Three spin-½ fermions on a ring with a barrier

Three spin-½ fermions (ħ = m = 1) move in the continuum on a ring of circumference 16, with −8 ≤ x ≤ 8, in the potential v(x) = 0.2χ[−0.5, 0.5], where χ is 1 on its interval and 0 elsewhere. They have the softened dipolar repulsion w(r) = 2/(r² + 1)^(3/2) along the chord r = (16/π)|sin(πΔx/16)|. E is the lowest doublet without flux. What does a flux Φ of half a quantum do?

Bounds, including those on w and one-particle levels, are rounded outwards (lower ones down, upper ones up). Gaps come from the printed numbers.

The lowest one-particle levels are:
Φ | orbital | free wavenumber | energy to first order in v | certified at least
0 | 1 | 0 | 0 + 0.013 | 0.008
0 | 2, 3 | ±(1/8)π | 0.077 + 0.012 ± 0.012 | 0.077, 0.100
0 | 4, 5 | ±(1/4)π | 0.308 + 0.013 ± 0.011 | 0.309, 0.332
½ | 1, 2 | ±(1/16)π | 0.019 + 0.013 ± 0.012 | 0.019, 0.038
½ | 3, 4 | ±(3/16)π | 0.173 + 0.013 ± 0.012 | 0.174, 0.197
Dropping w gives E ≥ 2 × 0.008 + 0.077 = 0.093, and w ≥ w(16/π) ≥ 0.014 for each of three pairs raises that to 0.135.

A preliminary trial state gives E ≤ 0.35. Bazley's inequality w ≥ P[P(w + c)⁻¹P]⁻¹P − c holds for any projection P and shift c > 0. If P keeps the orbital products with energy under the cutoff 0.35 + 3c, all others stay at or above 0.35, and a finite matrix gives the bound. Projected singly, the pairs in the orbitals (1,1,2), even or odd under exchange, would trade means for harmonic means:
pair | number | ⟨w⟩ | 1/⟨1/(w + 0.05)⟩ − 0.05
(1,1) even | 1 | 0.280 | 0.059
(1,2) odd | 1.5 | 0.263 − 0.226 ≈ 0.037 | 0.025
(1,2) even | 0.5 | 0.263 + 0.226 ≈ 0.489 | 0.127
First order is about 0.093 + 0.280 + 1.5 × 0.037 + 0.5 × 0.489 ≈ 0.673. The cutoff 0.5 keeps 22 doublets and gives 0.309. The best trial state's main configurations in the first eight orbitals have these uncertified weights.
orbitals | energy | in that matrix's lowest state | in the best trial state
(1,1,2) | 2 × 0.008 + 0.077 = 0.093 | 0.7400 | 0.5952
(2,3,3) | 0.077 + 2 × 0.100 = 0.277 | 0.1204 | 0.1736
(1,2,5) | 0.008 + 0.077 + 0.332 = 0.417 | 0.0408 | 0.0721
(1,3,4) | 0.008 + 0.100 + 0.309 = 0.417 | 0.0424 | 0.0709
(1,2,3) | 0.008 + 0.077 + 0.100 = 0.185 | 0.0491 | 0.0426
(1,1,4) | 2 × 0.008 + 0.309 = 0.325 | 0.0069 | 0.0093
(2,4,4) | 0.077 + 2 × 0.309 = 0.695 | left out | 0.0082
all others | – | 0.0004 | 0.0281

Rayleigh–Ritz gives upper bounds, and gaps are relative to w's effect, 0.248.
c | cutoff | states | lower | upper | gap | time
0.05 | 0.5 | 22 | 0.309 | 0.370 | 25% | 40 ms
0.2 | 0.95 | 56 | 0.331 | 0.349 | 7.3% | 40 ms
0.5 | 1.85 | 152 | 0.3390 | 0.3426 | 1.5% | 60 ms
1 | 3.35 | 398 | 0.34091 | 0.34148 | 0.23% | 0.13 s
2 | 6.35 | 1026 | 0.34123 | 0.34134 | 0.044% | 0.71 s
So 0.34123 ≤ E ≤ 0.34134. The trial state has ⟨Σw⟩ ≈ 0.139 and largest natural occupations 1.429, 0.923, 0.479, 0.093.

The same method encloses the other states.
state | bound without w | main orbitals and weight | lower | upper | minus E
lowest quartet at Φ = 0 | 0.185 | (1,2,3), 98% | 0.325145 | 0.325195 | [−0.016195, −0.016035]
lowest doublet at Φ = ½ | 0.076 | (1,1,2), 59% | 0.32365 | 0.32376 | [−0.01769, −0.01747]
lowest quartet at Φ = ½ | 0.231 | (1,2,3), 98% | 0.369072 | 0.369118 | [0.027732, 0.027888]
The flux lowers the ground state by between 0.001385 and 0.001545. The ground state is a quartet at Φ = 0 and a doublet at Φ = ½.

Other repulsions give:
w | ground state at Φ = 0 | at Φ = ½ | shift
0.2/(r² + 1)^(3/2) | doublet [0.14468, 0.14481] | doublet [0.12830, 0.12843] | [−0.01651, −0.01625]
0.5/(r² + 1)^(3/2) | doublet [0.19948, 0.19981] | doublet [0.18294, 0.18326] | [−0.01687, −0.01622]
1/(r² + 1)^(3/2) | quartet [0.25983, 0.25995] | doublet [0.24305, 0.24331] | [−0.01690, −0.01652]
3/(r² + 1)^(3/2) | quartet [0.38487, 0.38508] | doublet [0.38755, 0.38808] | [0.00247, 0.00321]